Closed walks for free fermions on a ring of eight sites

Each site has one fermion mode, and the number of particles is free. Enclose the lowest eigenvalue E₀ of
  (a) H = (−c₁†c₂ − c₁†c₈ − c₂†c₃ − c₃†c₄ − c₄†c₅ − c₅†c₆ − c₆†c₇ − c₇†c₈ + h.c.) + 2c₁†c₁ + 2c₂†c₂ + 2c₃†c₃ + 2c₄†c₄ + 2c₅†c₅ + 2c₆†c₆ + 2c₇†c₇ + 2c₈†c₈
  (b) H = (−c₁†c₂ − c₁†c₈ − c₂†c₃ − c₃†c₄ − c₄†c₅ − c₅†c₆ − c₆†c₇ − c₇†c₈ + h.c.) + c₁†c₁ + c₂†c₂ + c₃†c₃ + c₄†c₄ + c₅†c₅ + c₆†c₆ + c₇†c₇ + c₈†c₈
  (c) H = (−c₁†c₂ − c₁†c₈ − c₂†c₃ − c₃†c₄ − c₄†c₅ − c₅†c₆ − c₆†c₇ − c₇†c₈ + h.c.) − c₁†c₁ − c₂†c₂ − c₃†c₃ − c₄†c₄ − c₅†c₅ − c₆†c₆ − c₇†c₇ − c₈†c₈

Bounds, including intermediate ones, are rounded outwards (lower ones down, upper ones up). Percentages come from the rounded numbers as printed.

(a) Let T be the one-particle matrix. Filling its negative levels gives E₀ = (tr T − S)/2, with S = tr |T|. S is bounded through the traces of powers of T, which are sums over closed walks. Here tr T = 16. Applied to each site's unit vector, T, T² and T³ give
  site 1 (and 2, 3, 4, 5, 6, 7, 8, in another order): (2, −1, 0, 0, 0, 0, 0, −1), (6, −4, 1, 0, 0, 0, 1, −4), (20, −15, 6, −1, 0, −1, 6, −15)
Their squared norms add up to tr T² = 8·6 = 48, tr T⁴ = 8·70 = 560 and tr T⁶ = 8·924 = 7392. By Hölder's inequality, √((tr T²)³/tr T⁴) ≤ S ≤ √(n tr T²) for n sites. That is √(48³/560) ≤ S ≤ √(8·48), or 14.0529 ≤ S ≤ 19.5960.

By the rows' sums of absolute values, every level has a size x between 0 and 4. Sum over the levels a polynomial that is nonnegative there, and whose only odd power is x:
  (2x − 3)²(4 − x)(x + 7) = −4x⁴ + 139x² − 363x + 252, so S ≤ (−4·560 + 139·48 + 252·8)/363 = 6448/363 ≤ 17.7631
  (x² − 5x + 5)²(x² + 10x + 30) = x⁶ − 35x⁴ + 575x² − 1250x + 750, so S ≤ (7392 − 35·560 + 575·48 + 750·8)/1250 = 17.1136
  x(x − 3)²(4 − x)(5x² + 50x + 147) = −5x⁶ + 188x⁴ − 3051x² + 5292x, so S ≥ (5·7392 − 188·560 + 3051·48)/5292 ≥ 14.7634
Finally, E₀ = (16 − S)/2.

Hence −0.5568 ≤ E₀ ≤ 0.6183, a gap of 16% of the upper bound's depth below the spectrum's mean (at 8). Numerically (uncertified) E₀ ≈ 0.0000, so the upper bound has 53% of the slack.

(b) Here tr T = 8. Applied to each site's unit vector, T, T² and T³ give
  site 1 (and 2, 3, 4, 5, 6, 7, 8): (1, −1, 0, 0, 0, 0, 0, −1), (3, −2, 1, 0, 0, 0, 1, −2), (7, −6, 3, −1, 0, −1, 3, −6)
So tr T² = 8·3 = 24, tr T⁴ = 8·19 = 152 and tr T⁶ = 8·141 = 1128. By Hölder's inequality, √(24³/152) ≤ S ≤ √(8·24), or 9.5366 ≤ S ≤ 13.8565.

Now x ≤ 3:
  (x − 1)²(3 − x)(x + 5) = −x⁴ + 18x² − 32x + 15, so S ≤ (−152 + 18·24 + 15·8)/32 = 25/2 = 12.5
  (x² − 4x + 3)²(x² + 8x + 19) = x⁶ − 23x⁴ + 235x² − 384x + 171, so S ≤ (1128 − 23·152 + 235·24 + 171·8)/384 = 145/12 ≤ 12.0834
  x(x − 2)²(3 − x)(7x² + 49x + 100) = −7x⁶ + 131x⁴ − 1012x² + 1200x, so S ≥ (7·1128 − 131·152 + 1012·24)/1200 = 767/75 ≥ 10.2266
Finally, E₀ = (8 − S)/2.

Hence −2.0417 ≤ E₀ ≤ −1.1133, a gap of 18% of the upper bound's depth below the spectrum's mean (at 4). Numerically E₀ ≈ −1.8284, so the upper bound has 77% of the slack.

(c) Here tr T = −8. Applied to each site's unit vector, T, T² and T³ give
  site 1 (and 2, 3, 4, 5, 6, 7, 8): (−1, −1, 0, 0, 0, 0, 0, −1), (3, 2, 1, 0, 0, 0, 1, 2), (−7, −6, −3, −1, 0, −1, −3, −6)
So tr T² = 8·3 = 24, tr T⁴ = 8·19 = 152 and tr T⁶ = 8·141 = 1128. By Hölder's inequality, √(24³/152) ≤ S ≤ √(8·24), or 9.5366 ≤ S ≤ 13.8565.

Now x ≤ 3:
  (x − 1)²(3 − x)(x + 5) = −x⁴ + 18x² − 32x + 15, so S ≤ (−152 + 18·24 + 15·8)/32 = 25/2 = 12.5
  (x² − 4x + 3)²(x² + 8x + 19) = x⁶ − 23x⁴ + 235x² − 384x + 171, so S ≤ (1128 − 23·152 + 235·24 + 171·8)/384 = 145/12 ≤ 12.0834
  x(x − 2)²(3 − x)(7x² + 49x + 100) = −7x⁶ + 131x⁴ − 1012x² + 1200x, so S ≥ (7·1128 − 131·152 + 1012·24)/1200 = 767/75 ≥ 10.2266
Finally, E₀ = (−8 − S)/2.

Hence −10.0417 ≤ E₀ ≤ −9.1133, a gap of 18% of the upper bound's depth below the spectrum's mean (at −4). Numerically E₀ ≈ −9.8284, so the upper bound has 77% of the slack.